Bounds on the charge dispersion of a superconducting island with Josephson energy −15 cos φ − 2 cos 2φ − 3 cos 3φ

A superconducting island has H = 4(n − g)² + V in units of its charging energy e²/2C, with V = −15 cos φ − 2 cos 2φ − 3 cos 3φ. The phase φ has period 2π, and n = −i d/dφ counts Cooper pairs, with no cut-off. The offset charge is g. V has a local minimum of −20.0 at φ = 0; a local maximum of 16.0 at φ = π. Bound the charge dispersion, Δ, which is the ground energy at g = ½ minus that at g = 0.

Bounds, including derived ones, are rounded outwards (lower ones down, upper ones up). Percentages and the relative width of Δ's interval come from the printed numbers, and keep two significant digits.

Gauging g away makes ψ periodic at g = 0 and antiperiodic at g = ½. Let E₀ be the lowest periodic level, and E₊ and E₋ the lowest even and odd antiperiodic ones, so that Δ = min(E₊, E₋) − E₀. In z = cos φ, V = −12z³ − 4z² − 6z + 2. Each of these states has the sign of a known function G, so μₜ = ∫zᵗ Gψ dφ are moments of a positive measure (Handy and Bessis). Write (H − E)Gh = GR, with primes for d/dz. Then ∫GRψ = 0 for h = zᵗ is their recursion, and their Hankel minors are nonnegative.
For E₀, with G = 1 and μ₀ = 1:
  R = (4z² − 4)h″ + 4zh′ + (−12z³ − 4z² − 6z + 2 − E)h
  −12μₜ₊₃ − 4μₜ₊₂ − 6μₜ₊₁ + [2(2t² + 1) − E]μₜ − 4t(t − 1)μₜ₋₂ = 0
  μ₃ = (2 − E − 6μ₁ − 4μ₂)/12
  μ₄ = (−2 + E + 24μ₁ − 3Eμ₁ − 14μ₂)/36
  μ₅ = (−158 + 7E + 6μ₁ + 6Eμ₁ + 388μ₂ − 18Eμ₂)/216
  μ₂μ₄ − μ₃² = (−4 + 4E − E² + 24μ₁ − 12Eμ₁ + 8μ₂ − 4Eμ₂ − 36μ₁² + 48μ₁μ₂ − 12Eμ₁μ₂ − 72μ₂²)/144 ≥ 0
For E₊, with G = cos(φ/2) and μ₀ = 1:
  R = (4z² − 4)h″ + (8z − 4)h′ + (−12z³ − 4z² − 6z + 3 − E)h
  −12μₜ₊₃ − 4μₜ₊₂ − 6μₜ₊₁ + [(4t² + 4t + 3) − E]μₜ − 4tμₜ₋₁ − 4t(t − 1)μₜ₋₂ = 0
  μ₃ = (3 − E − 6μ₁ − 4μ₂)/12
  μ₄ = (−15 + E + 39μ₁ − 3Eμ₁ − 14μ₂)/36
  μ₅ = (−141 + 7E − 168μ₁ + 6Eμ₁ + 550μ₂ − 18Eμ₂)/216
  μ₂μ₄ − μ₃² = (−9 + 6E − E² + 36μ₁ − 12Eμ₁ − 36μ₂ − 4Eμ₂ − 36μ₁² + 108μ₁μ₂ − 12Eμ₁μ₂ − 72μ₂²)/144 ≥ 0
For E₋, with G = sin(φ/2) and μ₀ = 1:
  R = (4z² − 4)h″ + (8z + 4)h′ + (−12z³ − 4z² − 6z + 3 − E)h
  −12μₜ₊₃ − 4μₜ₊₂ − 6μₜ₊₁ + [(4t² + 4t + 3) − E]μₜ + 4tμₜ₋₁ − 4t(t − 1)μₜ₋₂ = 0
  μ₃ = (3 − E − 6μ₁ − 4μ₂)/12
  μ₄ = (9 + E + 39μ₁ − 3Eμ₁ − 14μ₂)/36
  μ₅ = (−189 + 7E + 120μ₁ + 6Eμ₁ + 550μ₂ − 18Eμ₂)/216
  μ₂μ₄ − μ₃² = (−9 + 6E − E² + 36μ₁ − 12Eμ₁ + 60μ₂ − 4Eμ₂ − 36μ₁² + 108μ₁μ₂ − 12Eμ₁μ₂ − 72μ₂²)/144 ≥ 0

An h with R > 0 contradicts this, and so excludes E. For G = 1 and E = −9,
  h = −z³ − z + 0.2
  h′ = −3z² − 1
  h″ = −6z
  R = 12z⁶ + 4z⁵ + 18z⁴ − 45.4z³ + 5.2z² + 7.8z + 2.2
R is positive for −1 < z < 1, with minimum 0.33 at z ≈ 0.819. Here h changes sign at z ≈ 0.193. Kept only where h < 0, so that hR < 0, the test function is a trial state of energy below E, so E₀ < −9.
For G = cos(φ/2) and E = −13,
  h = z³ + 2z² + 1.6
  h′ = 3z² + 4z
  h″ = 6z + 4
  R = −12z⁶ − 28z⁵ − 14z⁴ + 32.8z³ + 61.6z² − 49.6z + 9.6
R is positive for −1 < z < 1. As h > 0 too, the local energy E + R/h exceeds E, and E₊ > −13 (Barta).
The table has the best bounds found as more moments are used, each with an exactly checked h. Diagonalization guides the search for E.

moments up to | E₀ | E₊ | E₋ | Δ | seconds
z⁴ | [−18.2, 2.1] | [−17.4, −2.4] | [−13.4, 6.6] | ≤ 15.8 | 0.1
z⁶ | [−13.0, −9.6] | [−12.6, −10.5] | [−1.8, 3.8] | ≤ 2.5 | 0.08
z⁸ | [−11.68, −11.38] | [−11.61, −11.46] | [1.34, 1.84] | ≤ 0.22 | 0.1
z¹⁰ | [−11.537, −11.521] | [−11.5318, −11.5248] | [1.628, 1.655] | ≤ 0.0122 | 0.1
z¹² | [−11.52906, −11.52848] | [−11.52808, −11.52784] | [1.6427, 1.64373] | [0.00040, 0.00122] | 0.1
z¹⁶ | [−11.52877059, −11.52877025] | [−11.52795145, −11.52795133] | [1.64328284, 1.64328338] | [0.00081880, 0.00081926] | 0.2

The last interval for Δ has a width of 5.6×10⁻⁴ times its midpoint. At g = ½ the ground state is even about φ = 0 in this gauge, and the first excitation energy lies in [13.17123417, 13.17123483].

The same method gives Δ as the capacitance is scaled, with V and the unit of energy kept. The factor 3 was not tried, as diagonalization gives too small a Δ there. The semiclassical estimate is 2ω exp(−S)/√(eπ), where ω is a well's harmonic quantum and S the action under the barrier at ω/2 above the minimum.

factor | Δ | ω | S | estimate | against the nearer bound
0.5 | [0.03653240, 0.03653245] | 28.28 | 5.174 | 0.110 | 200% above
1 | [0.00081880, 0.00081926] | 20.00 | 8.985 | 0.00171 | 110% above
2 | [0.0000034632, 0.0000034653] | 14.14 | 14.342 | 5.72×10⁻⁶ | 65% above